Beyond T2 with three-electron density matrices: HSiSi⁻ with Si1–Si2 at 3.5 Å, (8e, 8o)

The model geometry is linear, with these bond lengths in Å: Si1–Si2 2.08; Si2–H 1.52. From there Si1–Si2 is set to 3.5 Å, the pieces moving rigidly. H is the Coulomb Hamiltonian of 8 electrons in the 8 natural orbitals of a ¹A₁ CASSCF/def2-SVP solution, with 11 inner orbitals (7 a₁, 2 b₁, 2 b₂) kept full. This finite model is defined by its integrals in double precision, and its lower bounds say nothing about the continuum.

Orbitals (C2v labels; main atomic weights):
1 (a₁): σ(Si2–H); H 1s 49%, Si2 3s 34%
2 (a₁): σ(Si1–Si2); Si2 3s 45%, Si2 3p 31%
3 (b₁), 4 (b₂): π(Si1–Si2); Si1 3p 52%, Si2 3p 47%
5 (b₁), 6 (b₂): π*(Si1–Si2); Si2 3p 52%, Si1 3p 47%
7 (a₁): σ*(Si1–Si2, Si2–H); Si1 3p 59%, Si2 3s 16%
8 (a₁): σ*(Si1–Si2, Si2–H); Si2 3p 43%, H 1s 29%, non-valence 13%

The determinant Φ with occupations |22220000⟩ lies at −577.9419 hartree. E is H's lowest singlet eigenvalue, in millihartree (mEh) from there, and −E will be called the correlation energy. How much of the gap that the two-electron conditions leave do the four three-electron conditions close, and which of them matter?

Energy bounds are rounded outwards (lower ones down, upper ones up). The gaps and percentages that follow come from the printed numbers, except the last sentence's shares, which are rounded to add up to 100%.

⟨H⟩ is linear in the one- and two-electron density matrices (the moments), so its minimum under conditions that every state obeys is a lower bound, here certified in interval arithmetic. The minimizing moments are called the optimum. With annihilators a, occupations n = a†a and their total N, ⟨B†B⟩ ≥ 0 for any linear combination B of monomials aa (D), a†a† (Q) or a†a (G). For aaa (T1) or a†aa (T2), the three-electron terms cancel in ⟨B†B + BB†⟩ ≥ 0. The moments are spin-invariant, and obey the sum rules ⟨X(N − 8)⟩ = ⟨XS_z⟩ = 0 for X = 1 or a†a.

Full CI (492 ¹A₁ functions) gives a state Ψ with the leading weights |22220000⟩ 0.338, |22111100⟩ 0.184, |22022000⟩ 0.153, |22200200⟩ 0.153, |22002200⟩ 0.081, |21121010⟩ 0.018. With such a weight, Φ may lie well above the Hartree–Fock determinant, which would make relative gaps look smaller. Ψ proves E ≤ −212.711 and is numerically exact, so a lower bound's gap to that is its own slack. With two-electron moments alone:
conditions | E ≥ | gap | gap over −E | seconds
DQG | −226.70 | 13.989 | 6.6% | 0.2
DQG+T1 | −218.65 | 5.939 | 2.8% | 0.3
DQG+T1+T2 | −214.069 | 1.358 | 0.64% | 1.9

T1 and T2 each ask only that a sum of two squares be positive. With three-electron moments as further unknowns, each square can be held positive alone: ⟨B†B⟩ ≥ 0 for B of type aaa (D3) and a†a†a† (Q3), which add up to T1, and a†aa (E3) and a†a†a (F3), which add up to T2. The sum rules, now also with X = a†a†aa, tie the 56 electron triples to the 28 pairs. The unknowns grow from 352 to 4,488, and the new conditions are matrices of these sizes, by spatial symmetry.
operators | a₁ | a₂ | b₁ | b₂
D3, Q3, spin 1/2 | 52 | 32 | 42 | 42
D3, Q3, spin 3/2 | 12 | 16 | 14 | 14
E3, F3, spin 1/2 | 160 | 96 | 128 | 128
E3, F3, spin 3/2 | 64 | 48 | 56 | 56

Each line below adds some of them to DQG+T1+T2. An eigenvalue is the least value of a condition's mean square over B with coefficients of norm 1, and the last column has those below −10⁻⁵ of the conditions left out, at the optimum found. That optimum is uncertified. Its three-electron moments do not enter ⟨H⟩ and need not be unique, so one violated inequality can sometimes be mended at no cost, even where the whole condition cannot.
added | E ≥ | gap over −E | share of the DQG+T1+T2 gap closed | seconds | eigenvalues
D3 and Q3 | −214.030 | 0.62% | 2.9% | 44 | E3 −0.019, F3 −0.018
E3 | −213.437 | 0.34% | 47% | 48 | D3 −0.00018, Q3 −0.0017, F3 −0.0033
F3 | −213.271 | 0.26% | 59% | 51 | D3 −0.0015, Q3 −0.00008, E3 −0.0020
E3 and F3 | −213.048 | 0.16% | 75% | 56 | D3 −0.00004, Q3 −0.00004
all four | −213.045 | 0.16% | 75% | 55 | –

With D3 and Q3, the optimum violates E3, for example on orbitals 2 [σ(Si1–Si2)], 3, 4 [π(Si1–Si2)], 5, 6 [π*(Si1–Si2)] and 7 [σ*(Si1–Si2, Si2–H)]. Take B₁ = a†₆↓a₆↑a₃↑, B₂ = a†₄↓a₄↑a₃↑, B₃ = a†₂↓a₃↑a₂↑ and B₄ = a†₂↓a₇↑a₅↑.
rounded mean of | Ψ | optimum
B₁†B₁ = n₃↑n₆↑(1−n₆↓) = n₃↑n₆↑ − n₃↑n₆↑n₆↓ | 0.0295 | 0.0288
B₂†B₂ = n₃↑n₄↑(1−n₄↓) | 0.0224 | 0.0185
B₃†B₃ = n₂↑(1−n₂↓)n₃↑ | 0.0112 | 0.0116
B₄†B₄ = (1−n₂↓)n₅↑n₇↑ | 0.0106 | 0.0086
B₁†B₂ = n₃↑a†₄↓a†₆↑a₆↓a₄↑ | 0.0177 | 0.0166
B₁†B₃ = −n₃↑a†₂↓a†₆↑a₆↓a₂↑ | 0.0028 | −0.0002
B₁†B₄ = a†₃↑a†₆↑a₆↓a†₂↓a₇↑a₅↑ = a†₂↓a†₃↑a†₆↑a₇↑a₆↓a₅↑ | −0.0062 | −0.0028
B₂†B₃ = −n₃↑a†₂↓a†₄↑a₄↓a₂↑ | 0.0086 | 0.0100
B₂†B₄ = a†₃↑a†₄↑a₄↓a†₂↓a₇↑a₅↑ = −a†₂↓a†₃↑a†₄↑a₇↑a₅↑a₄↓ | −0.0049 | −0.0080
B₃†B₄ = (1−n₂↓)a†₂↑a†₃↑a₇↑a₅↑ | 0.0028 | 0.0021
For B = B₁ − 2B₂ + 2B₃ − B₄, the last column gives ⟨B†B⟩ = 0.0288 + 4×0.0185 + 4×0.0116 + 0.0086 − 4×0.0166 − 4×0.0002 + 2×0.0028 − 8×0.0100 − 4×0.0080 − 4×0.0021 = −0.0242, against 0.0277 in Ψ. T2 lets this pass, because the optimum's ⟨BB†⟩ is about 0.63, which makes up for it. Imposing this 4×4 block alone gains next to nothing.

With E3, the optimum violates F3, for example on orbitals 1 [σ(Si2–H)], 3, 4 [π(Si1–Si2)] and 5, 6 [π*(Si1–Si2)]. Take B₁ = a†₁↑a†₆↑a₃↑, B₂ = a†₁↑a†₆↓a₃↓, B₃ = a†₁↑a†₄↑a₅↑ and B₄ = a†₁↑a†₄↓a₅↓.
rounded mean of | Ψ | optimum
B₁†B₁ = (1−n₁↑)n₃↑(1−n₆↑) = n₃↑ − n₁↑n₃↑ − n₃↑n₆↑ + n₁↑n₃↑n₆↑ | 0.00466 | 0.00512
B₂†B₂ = (1−n₁↑)n₃↓(1−n₆↓) | 0.00457 | 0.00464
B₃†B₃ = (1−n₁↑)(1−n₄↑)n₅↑ | 0.00194 | 0.00259
B₄†B₄ = (1−n₁↑)(1−n₄↓)n₅↓ | 0.00199 | 0.00232
B₁†B₂ = −(1−n₁↑)a†₃↑a†₆↓a₆↑a₃↓ | 0.00053 | 0.00065
B₁†B₃ = −(1−n₁↑)a†₃↑a†₄↑a₆↑a₅↑ | 0.00107 | 0.00176
B₁†B₄ = −(1−n₁↑)a†₃↑a†₄↓a₆↑a₅↓ | 0.00240 | 0.00277
B₂†B₃ = −(1−n₁↑)a†₃↓a†₄↑a₆↓a₅↑ | 0.00240 | 0.00277
B₂†B₄ = −(1−n₁↑)a†₃↓a†₄↓a₆↓a₅↓ | 0.00108 | 0.00167
B₃†B₄ = −(1−n₁↑)a†₄↓a†₅↑a₅↓a₄↑ | 0.00053 | 0.00065
For B = 2B₁ + 2B₂ − 3B₃ − 3B₄, the last column gives ⟨B†B⟩ = 4×0.00512 + 4×0.00464 + 9×0.00259 + 9×0.00232 + 8×0.00065 − 12×0.00176 − 12×0.00277 − 12×0.00277 − 12×0.00167 + 18×0.00065 = −0.00751, against 0.00267 in Ψ. T2 lets this pass, because the optimum's ⟨BB†⟩ is about 3.1, which makes up for it. Imposing this 4×4 block alone gains next to nothing.

With F3, the optimum violates E3, for example on orbitals 3, 4 [π(Si1–Si2)], 5, 6 [π*(Si1–Si2)] and 8 [σ*(Si1–Si2, Si2–H)]. Take B₁ = a†₅↓a₄↓a₄↑, B₂ = a†₅↓a₆↓a₆↑ and B₃ = a†₃↓a₈↓a₈↑.
rounded mean of | Ψ | optimum
B₁†B₁ = n₄↑n₄↓(1−n₅↓) = n₄↑n₄↓ − n₄↑n₄↓n₅↓ | 0.35730 | 0.36607
B₂†B₂ = (1−n₅↓)n₆↑n₆↓ | 0.16363 | 0.16130
B₃†B₃ = (1−n₃↓)n₈↑n₈↓ | 0.00180 | 0.00182
B₁†B₂ = (1−n₅↓)a†₄↑a†₄↓a₆↓a₆↑ | −0.24132 | −0.24278
B₁†B₃ = a†₄↑a†₄↓a₅↓a†₃↓a₈↓a₈↑ = −a†₃↓a†₄↑a†₄↓a₈↓a₈↑a₅↓ | 0.00000 | 0.00021
B₂†B₃ = a†₆↑a†₆↓a₅↓a†₃↓a₈↓a₈↑ = −a†₃↓a†₆↑a†₆↓a₈↓a₈↑a₅↓ | 0.00000 | 0.00120
For B = 2B₁ + 3B₂ − 2B₃, the last column gives ⟨B†B⟩ = 4×0.36607 + 9×0.16130 + 4×0.00182 − 12×0.24278 − 8×0.00021 − 12×0.00120 = −0.00618, against 0.01323 in Ψ. T2 lets this pass, because the optimum's ⟨BB†⟩ is about 3.0, which makes up for it. Imposing this 3×3 block alone gains next to nothing.

The optima can be compared with Ψ. In this selection, n with no arrow counts both spins, and S is an orbital's spin.
rounded mean of | Ψ | all four | DQG+T1+T2 | DQG
n₁ | 1.978 | 1.978 | 1.977 | 1.970
n₂ | 1.903 | 1.901 | 1.899 | 1.878
n₃, n₄ | 1.272 | 1.280 | 1.302 | 1.339
n₅, n₆ | 0.728 | 0.720 | 0.697 | 0.652
n₇ | 0.102 | 0.104 | 0.106 | 0.144
n₈ | 0.018 | 0.018 | 0.019 | 0.025
a†₅↑a†₅↓a₃↓a₃↑ | −0.364 | −0.363 | −0.363 | −0.333
a†₇↑a†₇↓a₂↓a₂↑ | −0.119 | −0.118 | −0.122 | −0.142
a†₈↑a†₈↓a₁↓a₁↑ | −0.057 | −0.058 | −0.058 | −0.077
S₃·S₄ | −0.105 | −0.105 | −0.104 | −0.128
S₃·S₆ | −0.084 | −0.081 | −0.072 | −0.085

So −213.045 ≤ E ≤ −212.711. The three-electron conditions divide the gap by about 1.358/0.334 = 4.1, for 29 times the run time. What is left is the sum of the certificate's squares in Ψ. In the one found, before rounding, F3 holds 50%, E3 holds 48% and the others 2%.